Density-matrix bounds for triplet CNC⁻ as C1–N–C2 bends, (6e, 6o)

The model geometry, chosen for the triplet, is linear, with these bond lengths in Å: each C–N 1.26. From there the angle C1–N–C2 is set to θ = 90°, 105°, 120°, 135°, 150°, 165° and 180°. At each point H is the Coulomb Hamiltonian of 6 electrons in the 6 natural orbitals of a ³B₁ CASSCF/def2-SVP solution, with 7 inner orbitals (4 a₁, 3 b₂) kept full. The orbitals are instead those of ³A₂ at 90°. This finite model is defined by its integrals in double precision, and its lower bounds say nothing about the continuum.

Orbitals at 165° (C2v labels; main atomic weights):
1 (b₁): π(C–N); N 2p 64%, C 2p 36%
2 (a₁): in-plane π(C–N); N 2p 64%, C 2p 35%
3 (a₂): nonbonding π; C 2p 98%
4 (b₂): nonbonding; C 2p 98%
5 (a₁): in-plane π*(C–N); C 2p 64%, N 2p 34%
6 (b₁): π*(C–N); C 2p 64%, N 2p 35%

E(θ) is H's lowest triplet eigenvalue, in millihartree (mEh) from −129.913 hartree. The correlation energy will mean its depth below Φ, the high-spin determinant of these orbitals with most weight in that state. How do the lower bounds hold up along this path, and what do they prove about its shape?

Energy bounds are rounded outwards (lower ones down, upper ones up). The gaps and percentages that follow come from the printed numbers.

⟨H⟩ is linear in the one- and two-electron density matrices (the moments), so its minimum under conditions that every state obeys is a lower bound, here certified in interval arithmetic. The minimizing moments are called the optimum. With annihilators a, occupations n = a†a and their total N, ⟨B†B⟩ ≥ 0 for any linear combination B of monomials aa (D), a†a† (Q) or a†a (G). For aaa (T1) or a†aa (T2), the three-electron terms cancel in ⟨B†B + BB†⟩ ≥ 0. With S_z = S = 1, the sum rules are ⟨X(N↑ − 4)⟩ = ⟨X(N↓ − 2)⟩ = ⟨XS₊⟩ = 0 for X = 1 or a†a.

Full CI gives the trial state Ψ, which is numerically exact, so the gaps below are the lower bounds' own slack.
θ | state | natural occupations | weight of Φ | correlation energy | E ≤
90° | ³A₂ | 1.98 1.93 0.99 0.99 0.07 0.03 | 0.93 | 64.4 | 3.711
105° | ³B₁ | 1.93 1.92 1.00 0.98 0.10 0.08 | 0.89 | 99.8 | 46.228
120° | ³B₁ | 1.93 1.92 1.00 0.99 0.09 0.07 | 0.89 | 99.6 | −21.726
135° | ³B₁ | 1.93 1.93 1.00 0.99 0.08 0.07 | 0.89 | 99.4 | −62.386
150° | ³B₁ | 1.93 1.93 1.00 0.99 0.08 0.07 | 0.90 | 98.9 | −86.213
165° | ³B₁ | 1.93 1.93 1.00 1.00 0.07 0.07 | 0.90 | 98.4 | −98.714
180° | ³B₁ | 1.93 1.93 1.00 1.00 0.07 0.07 | 0.90 | 98.2 | −102.603

Lower bounds, with each gap as a share of the correlation energy:
θ | DQ | DQG | DQG+T1 | DQG+T1+T2
90° | −130.8 (209%) | −0.37 (6.3%) | 1.70 (3.1%) | 3.402 (0.48%)
105° | −190 (237%) | 36.38 (9.9%) | 41.53 (4.7%) | 45.087 (1.1%)
120° | −253 (232%) | −29.37 (7.7%) | −25.09 (3.4%) | −22.532 (0.81%)
135° | −294 (233%) | −69.26 (6.9%) | −65.35 (3.0%) | −63.155 (0.77%)
150° | −319 (235%) | −92.60 (6.5%) | −89.01 (2.8%) | −86.970 (0.77%)
165° | −331 (236%) | −104.81 (6.2%) | −101.45 (2.8%) | −99.461 (0.76%)
180° | −335 (237%) | −108.59 (6.1%) | −105.32 (2.8%) | −103.346 (0.76%)
mean seconds | 0.04 | 0.07 | 0.1 | 0.7

Next is the DQG optimum, uncertified. An eigenvalue is the least value of a condition's mean square over B with coefficients of norm 1 (– if above −10⁻⁵).
θ | DQG gap | largest difference from Ψ's occupations | T1 eigenvalue | T2 eigenvalue | gap closed by T1
90° | 4.081 | 0.011 | −0.0049 | −0.0082 | 51%
105° | 9.848 | 0.057 | −0.018 | −0.019 | 52%
120° | 7.644 | 0.017 | −0.014 | −0.018 | 56%
135° | 6.874 | 0.013 | −0.012 | −0.016 | 57%
150° | 6.387 | 0.011 | −0.010 | −0.014 | 56%
165° | 6.096 | 0.0094 | −0.0088 | −0.012 | 55%
180° | 5.987 | 0.0091 | −0.0084 | −0.012 | 55%

At 105°, where the DQG gap is largest in mEh, Ψ has the leading weights |221100⟩ 0.886, |211110⟩ 0.023, |121101⟩ 0.022 (digits are occupations of that point's natural orbitals, in order). The DQG optimum violates T1, for example on orbitals 3 [nonbonding π], 4 [nonbonding], 5 [in-plane π*(C–N)] and 6 [π*(C–N)]. Take B₁ = a₆↑a₅↑a₃↓ and B₂ = a₄↑a₃↓a₃↑ (braces are anticommutators).
rounded mean of | Ψ | DQG
{B₁†, B₁} = n₃↓n₅↑n₆↑ + (1−n₃↓)(1−n₅↑)(1−n₆↑) = 1 − n₃↓ − n₅↑ − n₆↑ + n₃↓n₅↑ + n₃↓n₆↑ + n₅↑n₆↑ | 0.898 | 0.858
{B₂†, B₂} = n₃↑n₃↓n₄↑ + (1−n₃↑)(1−n₃↓)(1−n₄↑) | 0.013 | 0.002
{B₁†, B₂} = −[n₃↓ + (1−n₃↓)]a†₅↑a†₆↑a₄↑a₃↑ = −a†₅↑a†₆↑a₄↑a₃↑ | 0.104 | 0.130
In the last column the cross term's size exceeds the Cauchy–Schwarz limit √(0.858×0.002) = 0.041. For B = B₁ − 5B₂, ⟨B†B + BB†⟩ = 0.858 + 25×0.002 − 10×0.130 = −0.392, against 0.183 in Ψ. Alone, this 2×2 block gives E ≥ 36.88, closing 5.1% of the gap.

That optimum also violates T2, for example on orbitals 3 [nonbonding π], 4 [nonbonding], 5 [in-plane π*(C–N)] and 6 [π*(C–N)]. Take B₁ = a†₃↑a₅↑a₃↓ and B₂ = a†₆↑a₄↑a₃↓.
rounded mean of | Ψ | DQG
{B₁†, B₁} = (1−n₃↑)n₃↓n₅↑ + n₃↑(1−n₃↓)(1−n₅↑) = n₃↑ − n₃↑n₃↓ − n₃↑n₅↑ + n₃↓n₅↑ | 0.921 | 0.881
{B₂†, B₂} = n₃↓n₄↑(1−n₆↑) + (1−n₃↓)(1−n₄↑)n₆↑ | 0.015 | 0.007
{B₁†, B₂} = [n₃↓ + (1−n₃↓)]a†₅↑a†₆↑a₄↑a₃↑ = a†₅↑a†₆↑a₄↑a₃↑ | −0.104 | −0.130
In the last column the cross term's size exceeds the Cauchy–Schwarz limit √(0.881×0.007) = 0.079. For B = B₁ + 5B₂, ⟨B†B + BB†⟩ = 0.881 + 25×0.007 − 10×0.130 = −0.244, against 0.256 in Ψ. Alone, this 2×2 block gives E ≥ 36.54, closing 1.6% of the gap.

At 165°, Ψ has the leading weights |221100⟩ 0.901, |211110⟩ 0.024, |121101⟩ 0.024. The DQG optimum violates T1, for example on orbitals 3 [nonbonding π], 4 [nonbonding], 5 [in-plane π*(C–N)] and 6 [π*(C–N)]. Take B₁ = a₆↑a₅↑a₄↓ and B₂ = a₄↓a₄↑a₃↑.
rounded mean of | Ψ | DQG
{B₁†, B₁} = n₄↓n₅↑n₆↑ + (1−n₄↓)(1−n₅↑)(1−n₆↑) = 1 − n₄↓ − n₅↑ − n₆↑ + n₄↓n₅↑ + n₄↓n₆↑ + n₅↑n₆↑ | 0.913 | 0.908
{B₂†, B₂} = n₃↑n₄↑n₄↓ + (1−n₃↑)(1−n₄↑)(1−n₄↓) | 0.005 | 0.001
{B₁†, B₂} = [n₄↓ + (1−n₄↓)]a†₅↑a†₆↑a₄↑a₃↑ = a†₅↑a†₆↑a₄↑a₃↑ | −0.060 | −0.075
In the last column the cross term's size exceeds the Cauchy–Schwarz limit √(0.908×0.001) = 0.030. For B = B₁ + 8B₂, ⟨B†B + BB†⟩ = 0.908 + 64×0.001 − 16×0.075 = −0.228, against 0.273 in Ψ. Alone, this 2×2 block gives E ≥ −104.70, closing 1.8% of the gap.

That optimum also violates T2, for example on orbitals 3 [nonbonding π], 4 [nonbonding], 5 [in-plane π*(C–N)] and 6 [π*(C–N)]. Take B₁ = a†₃↑a₅↑a₄↓ and B₂ = a†₆↑a₄↓a₄↑.
rounded mean of | Ψ | DQG
{B₁†, B₁} = (1−n₃↑)n₄↓n₅↑ + n₃↑(1−n₄↓)(1−n₅↑) = n₃↑ − n₃↑n₄↓ − n₃↑n₅↑ + n₄↓n₅↑ | 0.933 | 0.928
{B₂†, B₂} = n₄↑n₄↓(1−n₆↑) + (1−n₄↑)(1−n₄↓)n₆↑ | 0.005 | 0.002
{B₁†, B₂} = −[n₄↓ + (1−n₄↓)]a†₅↑a†₆↑a₄↑a₃↑ = −a†₅↑a†₆↑a₄↑a₃↑ | 0.060 | 0.075
In the last column the cross term's size exceeds the Cauchy–Schwarz limit √(0.928×0.002) = 0.043. For B = B₁ − 9B₂, ⟨B†B + BB†⟩ = 0.928 + 81×0.002 − 18×0.075 = −0.260, against 0.258 in Ψ. Alone, this 2×2 block gives E ≥ −104.77, closing 0.7% of the gap.

At 180°, Ψ has the leading weights |221100⟩ 0.902, |121110⟩ 0.024, |211101⟩ 0.024. The DQG optimum violates T1, for example on orbitals 3, 4 [nonbonding π] and 5, 6 [π*(C–N)]. Take B₁ = a₆↑a₅↑a₄↓ and B₂ = a₄↓a₄↑a₃↑.
rounded mean of | Ψ | DQG
{B₁†, B₁} = n₄↓n₅↑n₆↑ + (1−n₄↓)(1−n₅↑)(1−n₆↑) = 1 − n₄↓ − n₅↑ − n₆↑ + n₄↓n₅↑ + n₄↓n₆↑ + n₅↑n₆↑ | 0.913 | 0.908
{B₂†, B₂} = n₃↑n₄↑n₄↓ + (1−n₃↑)(1−n₄↑)(1−n₄↓) | 0.004 | 0.001
{B₁†, B₂} = [n₄↓ + (1−n₄↓)]a†₅↑a†₆↑a₄↑a₃↑ = a†₅↑a†₆↑a₄↑a₃↑ | −0.060 | −0.073
In the last column the cross term's size exceeds the Cauchy–Schwarz limit √(0.908×0.001) = 0.030. For B = B₁ + 8B₂, ⟨B†B + BB†⟩ = 0.908 + 64×0.001 − 16×0.073 = −0.196, against 0.209 in Ψ. Alone, this 2×2 block, the better of two tried, gives E ≥ −108.50, closing 1.5% of the gap.

One point's lower bound and another's upper bound enclose E(105°) − E(180°), which the trial energies put at 148.831.
conditions | at least | at most | width over that
DQG | 36.38 − (−102.603) = 138.983 | 46.228 − (−108.59) = 154.818 | 11%
DQG+T1 | 41.53 − (−102.603) = 144.133 | 46.228 − (−105.32) = 151.548 | 5.0%
DQG+T1+T2 | 45.087 − (−102.603) = 147.69 | 46.228 − (−103.346) = 149.574 | 1.3%
DQG+T1 proves that 180° is the lowest of these points in this orbital space, whereas DQG cannot rule out 165°.